Stability against breakup of K⁺ μ⁺ π⁻ μ⁻

Four point charges move in continuous three-dimensional space, with H = Σ pᵢ²/2mᵢ + Σᵢ<ⱼ qᵢqⱼ/rᵢⱼ and ħ = 1. Particles 1 to 4 are K⁺, π⁻, μ⁺, μ⁻, with charges +1, −1, +1, −1 and masses 4.672, 1.321, 1, 1 in muon masses, so that energies are in muonic hartree. Only Coulomb forces act, and nothing decays. E is the bottom of the spectrum, at zero total momentum. Labels such as 12 name groups of particles. Is there a bound state, and by how much?

All bounds are rounded outwards (lower ones down, upper ones up), with T and the required −V rounded up. Percentages come from the printed numbers and, except the first trial function's, are rounded down.

By the HVZ theorem the continuum starts at the lowest breakup into two fragments. A trial energy proves binding only against lower bounds on those. A fragment with no attraction counts as 0, and a pair with attraction −g/r and ν = 1/mᵢ + 1/mⱼ has −g²/(2ν). Triples are bounded below by a verified local energy (Barta) or by their pairs. Upper bounds come from Gaussians or from their own breakups. Rounded outwards:
12 (K⁺ π⁻): g = 1, ν = 1/4.672 + 1/1.321, energy [−0.51492, −0.51491]
14 (K⁺ μ⁻): g = 1, ν = 1/4.672 + 1, energy [−0.41185, −0.41184]
23 (π⁻ μ⁺): g = 1, ν = 1/1.321 + 1, energy [−0.28458, −0.28457]
34 (μ⁺ μ⁻): g = 1, ν = 2, energy −0.25
123 (K⁺ π⁻ μ⁺): [−0.51606, −0.51491], not shown to be below its pair 12
124 (K⁺ π⁻ μ⁻): [−0.51646, −0.51491], not shown to be below its pair 12
134 (K⁺ μ⁺ μ⁻): [−0.41258, −0.41184], not shown to be below its pair 14
234 (π⁻ μ⁺ μ⁻): [−0.28823, −0.28628], at least 0.59% below its pair 23

The breakups are:
fragments | their charges | energy
12 + 34 | 0, 0 | [−0.76492, −0.76491]
14 + 23 | 0, 0 | [−0.69643, −0.69641]
124 + 3 | −1, +1 | [−0.51646, −0.51491]
123 + 4 | +1, −1 | [−0.51606, −0.51491]
134 + 2 | +1, −1 | [−0.41258, −0.41184]
234 + 1 | −1, +1 | [−0.28823, −0.28628]
13 + 24 | +2, −2 | 0
The lowest is 12 + 34.

A first trial function is exp(−Σ aᵢⱼrᵢⱼ²), with a₁₂ = 0.30, a₁₄ = 0.0013, a₂₃ = 6.2×10⁻⁴, a₃₄ = 0.070 and the rest zero. Its kinetic energy is (3/2)Σaν ≈ (3/2)(0.30 × 0.9710 + 0.0013 × 1.214 + 6.2×10⁻⁴ × 1.757 + 0.070 × 2) ≈ 0.651. Each ⟨1/r⟩ is √(8/(πΩ)), where Ω is the pair's resistance in a network of conductances aᵢⱼ: Ω₁₂ = 3.329, Ω₁₃ = 527.7, Ω₁₄ = 522.7, Ω₂₃ = 528.9, Ω₂₄ = 523.8, Ω₃₄ = 14.20. The potential energy is −0.8746 + 0.06947 − 0.06980 − 0.06939 + 0.06972 − 0.4235 ≈ −1.298. The total, about −0.647, is 15% short of −0.76492.

Sums of such Gaussians, with every aᵢⱼ locally optimized as a random search adds terms, under a growing cap on their widths, give in ball arithmetic the upper bounds U. Margins are relative, and rounded down.
Gaussians | U | margin below −0.76492 | seconds
1 | −0.646 | −15.6% | 0.2
3 | −0.738 | −3.52% | 0.5
8 | −0.761 | −0.513% | 1.3
20 | −0.76408 | −0.110% | 2.9
60 | −0.76903 | 0.537% | 6.2
200 | −0.76976 | 0.632% | 19
With one Gaussian, this search didn't improve on the function above.

U first passes −0.76492 with 60 Gaussians. The system is bound, by at least 0.00484. A separate splitting of H into triples gives E ≥ −0.8623, so the binding energy is at most 0.0974.

In the last trial state (⟨1/r⟩ is rounded so as to raise the energy, and ⟨r⟩ is uncertified):
pairs | qᵢqⱼ | ⟨1/r⟩ | ⟨r⟩ | ⟨r⟩ of the pair alone
12 | −1 | 0.93189 | 1.70 | 1.46
13 | +1 | 0.25728 | 5.84 | –
14 | −1 | 0.36121 | 5.43 | 1.82
23 | −1 | 0.29590 | 5.78 | 2.64
24 | +1 | 0.26435 | 5.83 | –
34 | −1 | 0.47213 | 3.15 | 3.00
Its potential energy is thus V ≤ −1.5395, and its kinetic energy is found to be T ≤ 0.52069/m₁ + 0.46817/m₂ + 0.13645/m₃ + 0.16747/m₄. For other masses the same state, best dilated, gives E ≤ −V²/(4T). That proves binding if it's below each breakup whose fragments don't have opposite charges, since a 1/r tail binds any that do. For example:
change | T | E ≤ | those breakups ≥ | verdict
m₁ × 0.8 | 0.79764 | −0.7428 | −0.7381 (12 + 34) | bound
m₁ × 1.25 | 0.74749 | −0.7926 | −0.7887 (12 + 34) | bound
m₂ × 0.8 | 0.85838 | −0.6902 | −0.6810 (12 + 34) | bound
m₂ × 1.25 | 0.69890 | −0.8477 | −0.8601 (12 + 34) | undecided
m₃ × 0.8 | 0.80389 | −0.7370 | −0.7372 (12 + 34) | undecided
m₃ × 1.25 | 0.74249 | −0.7980 | −0.7927 (12 + 34) | bound
m₄ × 0.8 | 0.81165 | −0.7300 | −0.7372 (12 + 34) | undecided
m₄ × 1.25 | 0.73629 | −0.8047 | −0.7927 (12 + 34) | bound
At the original masses it's enough that −V ≥ 1.5347 > √(4 × 0.76978 × 0.76492). The repulsions add up to at most 0.5217 and can only raise thresholds, so they could all be 0.92% stronger.

Suppose that only one level of the trial state's symmetry lay below ρ = −0.76492, which isn't proved. With the state's variance of 0.0252 and ρ − U ≥ 0.00484, Temple's inequality would give E ≥ −0.769764 − 0.0252/0.00484 ≥ −5.98, no better than −0.8623. A further calculation, which weights the residual by the inverse kinetic energy (Lehmann and Goerisch), would give −0.7842. Without the hypothesis, this shows only that some level lies between that value and ρ.